Boundary terms in a cluster bound for the attractive Hubbard model on the Lieb ladder at n = 1

Spin-½ electrons move on an infinite one-dimensional lattice with sites A, B, C, D and E in each cell. Each cell's bonds, with the far end's cell offset in brackets, are of two types:
  α: A–C, B–D, C–A(1), D–B(1)
  β: A–E, B–E
Coordination numbers are 3 for A and B, and 2 for C, D and E.

  H = −Σ_bonds t T_ij + Σ_sites (U/2) q_i²,

with T_ij = Σ_σ (c†_iσ c_jσ + h.c.) and q_i = n_i − 1. Here t = 1 and U = −3. There is n = 1 electron per site, and e is the ground-state energy per site.

Take the cluster C0 D0 A1 B1 C1 E1, with sites numbered 1 to 6 in that order. Sites are named by position, so B1 is site B of cell 1. Which equalities between the means of equivalent operators raise its lower bound on e most, once the weights of H's own terms are optimized?

Bounds are rounded outwards (lower ones down, upper ones up). Gaps and percentages come from the printed numbers.

Averaging a ground state over the lattice's symmetries keeps its energy and gives equivalent terms equal means. The equivalent sites are A ~ B and C ~ D. So if a cluster operator h has the same total coefficient, for each type of term, as one cell of H, then 5e = ⟨h⟩, which is at least the lowest level λ of h over all sectors of particle number and Sᶻ. Particle–hole symmetry makes a chemical potential unnecessary. A cluster's means refer to the lowest state of h, or to a mixture if there are several. The cluster has the bonds α 13 24 35, β 36 46. Equal weights give
  h = −(4/3)(T_13 + T_24 + T_35) − (T_36 + T_46) − 1.5(q_3² + q_4² + q_6²) − (q_1² + q_2² + q_5²),
and e ≥ −2.4861. The largest sector has 400 states. Some of the means that should agree are (uncertified)
  q_3² 0.632, q_4² 0.678;
  q_1² 0.778, q_2² 0.716, q_5² 0.778;
  T_13 1.230, T_24 1.631, T_35 1.230;
  T_36 0.704, T_46 0.812.
The optimized weights round to
  h = −3.94(T_13 + T_35)/2 − 0.06 T_24 − 1.72 T_36 − 0.28 T_46 − 3.15 q_3² + 0.15 q_4² − 2.86(q_1² + q_5²)/2 − 0.14 q_2² − 1.5 q_6².
With 0, 1, 2, … electrons the lowest levels are about −7.50, −8.60, −11.72, −11.922, −11.931, −11.931, −11.931, −11.931, −11.931, −11.922, −11.72, −8.60, −7.50. The proved minimum gives e ≥ −11.9313/5 ≥ −2.3863. A separate certificate, not shown, has less rounded coefficients, and its own minimum over all particle numbers gives −2.3862.

Upper bounds come from trial states. Uncorrelated sites, filled at random so as to minimize just the on-site terms, have energy −1.5. A BCS state (on-site pair amplitudes up to 0.34) gives e ≤ −2.1781. Matrix-product states of bond dimension 16, 40 and 100 give e ≤ −2.1911, −2.2306 and −2.2401. A gap is the distance from a lower bound to −2.2401, relative to the energy −1.5 + 2.2401 = 0.7401 gained over the uncorrelated sites.

If operators F and G are equivalent in the lattice, a multiple of F − G may be added to h, and the best one forces ⟨F⟩ = ⟨G⟩. We write P_ij = c†_i↑ c†_i↓ c_j↓ c_j↑ + h.c., Y_ij = Σ_σ (c†_iσ c_jσ + h.c.)(n_i,−σ − n_j,−σ)² and R_kij = c†_k↑ c†_k↓ (c_i↓ c_j↑ + c_j↓ c_i↑) + h.c. For the five types of operator whose means disagree most, among simple ones on up to three orbitals, imposing just the most violated relation gives
  T_23 − T_45, with mean 0.270: e ≥ −2.3839;
  q_5² T_23 − q_2² T_45, with mean 0.243: e ≥ −2.3838;
  q_1² T_23 − q_2² T_14, with mean 0.243: e ≥ −2.3838;
  q_6² T_23 − q_6² T_45, with mean 0.192: e ≥ −2.3846;
  R_326 − R_416, with mean 0.190: e ≥ −2.3831.
Each step below makes such trials and keeps the best, reoptimizing all coefficients. An arrow is a translation, and ~ another symmetry.
step | F | G | their sites | ⟨F⟩, ⟨G⟩ before | both after | lower bound | its rise as a share of the starting gap
1 | R_326 | R_416 | A1 D0 E1 ~ B1 C0 E1 | −0.035, −0.225 | −0.060 | −2.3831 | 2.1%
2 | q_4 T_56 | q_3 T_26 | B1 C1 E1 ~ A1 D0 E1 | 0.300, 0.071 | 0.109 | −2.3778 | 3.6%
3 | P_45 | P_23 | B1 C1 ~ D0 A1 | 0.186, 0.063 | 0.087 | −2.3769 | 0.6%
4 | q_2 q_3 | q_1 q_4 | D0 A1 ~ C0 B1 | −0.006, −0.209 | −0.095 | −2.3756 | 0.9%
5 | T_23 | T_45 | D0 A1 ~ B1 C1 | −0.117, −0.243 | −0.159 | −2.3749 | 0.5%
6 | P_46 | P_36 | B1 E1 ~ A1 E1 | 0.290, 0.190 | 0.242 | −2.3744 | 0.3%
7 | q_3 q_6 | q_4 q_6 | A1 E1 ~ B1 E1 | −0.148, −0.290 | −0.224 | −2.3733 | 0.8%
8 | T_45 | T_14 | B1 C1 ~ C0 B1 | −0.145, −0.264 | −0.179 | −2.3726 | 0.5%
9 | Y_46 | Y_36 | B1 E1 ~ A1 E1 | 0.674, 0.608 | 0.614 | −2.3713 | 0.9%

At step 2 the largest mismatch, 0.263 between T_23 and T_45, would have gained 0.0021, against 0.0053 for the one kept.

Optimizing the weights of H's terms imposes 6 relations and gives −2.3862. Whole families, with S_i the spin at i, X_ij = Σ_σ (c†_iσ c_jσ + h.c.)(n_i,−σ − ½) and S_ij = ½ c†_i σ c_j + h.c. (σ being the Pauli matrices), add to that:
family | more relations | lower bound | share of that gap closed
+ Y_ij | 5 | −2.3781 | 5.5%
+ R_kij | 11 | −2.3786 | 5.2%
+ q_k T_ij | 11 | −2.3795 | 4.6%
+ q_k² T_ij | 19 | −2.3797 | 4.4%
+ q_k² S_i·S_j | 30 | −2.3803 | 4.0%
+ P_ij | 7 | −2.3807 | 3.8%
+ q_i q_j | 7 | −2.3811 | 3.5%
+ S_i·S_j | 7 | −2.3814 | 3.3%
+ S_k·S_ij | 11 | −2.3814 | 3.3%
+ T_ij | 2 | −2.3817 | 3.1%
+ q_i² q_j² | 7 | −2.3836 | 1.8%
+ X_ij | 8 | −2.3848 | 1.0%
+ the families on up to two orbitals together | 43 | −2.3708 | 11%
+ the families on up to three orbitals together | 125 | −2.3706 | 11%
The first eight families' largest mismatches at the optimized weights are Y_23 −0.028 against Y_14 −0.210; R_326 −0.035 against R_416 −0.225; q_4 T_16 0.225 against q_3 T_26 0.035; q_5² T_23 −0.051 against q_2² T_45 −0.294; q_2² S_1·S_3 −0.077 against q_1² S_2·S_4 −0.115; P_46 0.401 against P_36 0.223; q_3 q_6 −0.223 against q_4 q_6 −0.401; S_1·S_3 −0.096 against S_2·S_4 −0.144.
The last row took 19 s from a warm start, and the nine chosen relations reach 96% of its gain over their starting point.

The gap 0.1305 of the best bound splits among the terms of H by the difference of their uncertified means:
term | coefficient per site | mean in the bound | in the best trial state | part of the gap
q_i² on A and B | −0.6 | 0.6522 | 0.6931 | −0.0245
q_i² on C and D | −0.6 | 0.8000 | 0.7650 | 0.0210
q_i² on E | −0.3 | 0.7867 | 0.7682 | 0.0056
T_ij on α bonds | −0.8 | 1.1522 | 0.9446 | 0.1661
T_ij on β bonds | −0.4 | 0.8535 | 0.9479 | −0.0378
These approximate parts add up to 0.1304.

Result: −2.3706 ≤ e ≤ −2.2401, a gap of 18%. The lower bound comes from adding the families on up to three orbitals together, by a separate certificate that is not shown. The best mean-field energy found, −2.1781, is too high by 0.0620 to 0.1925.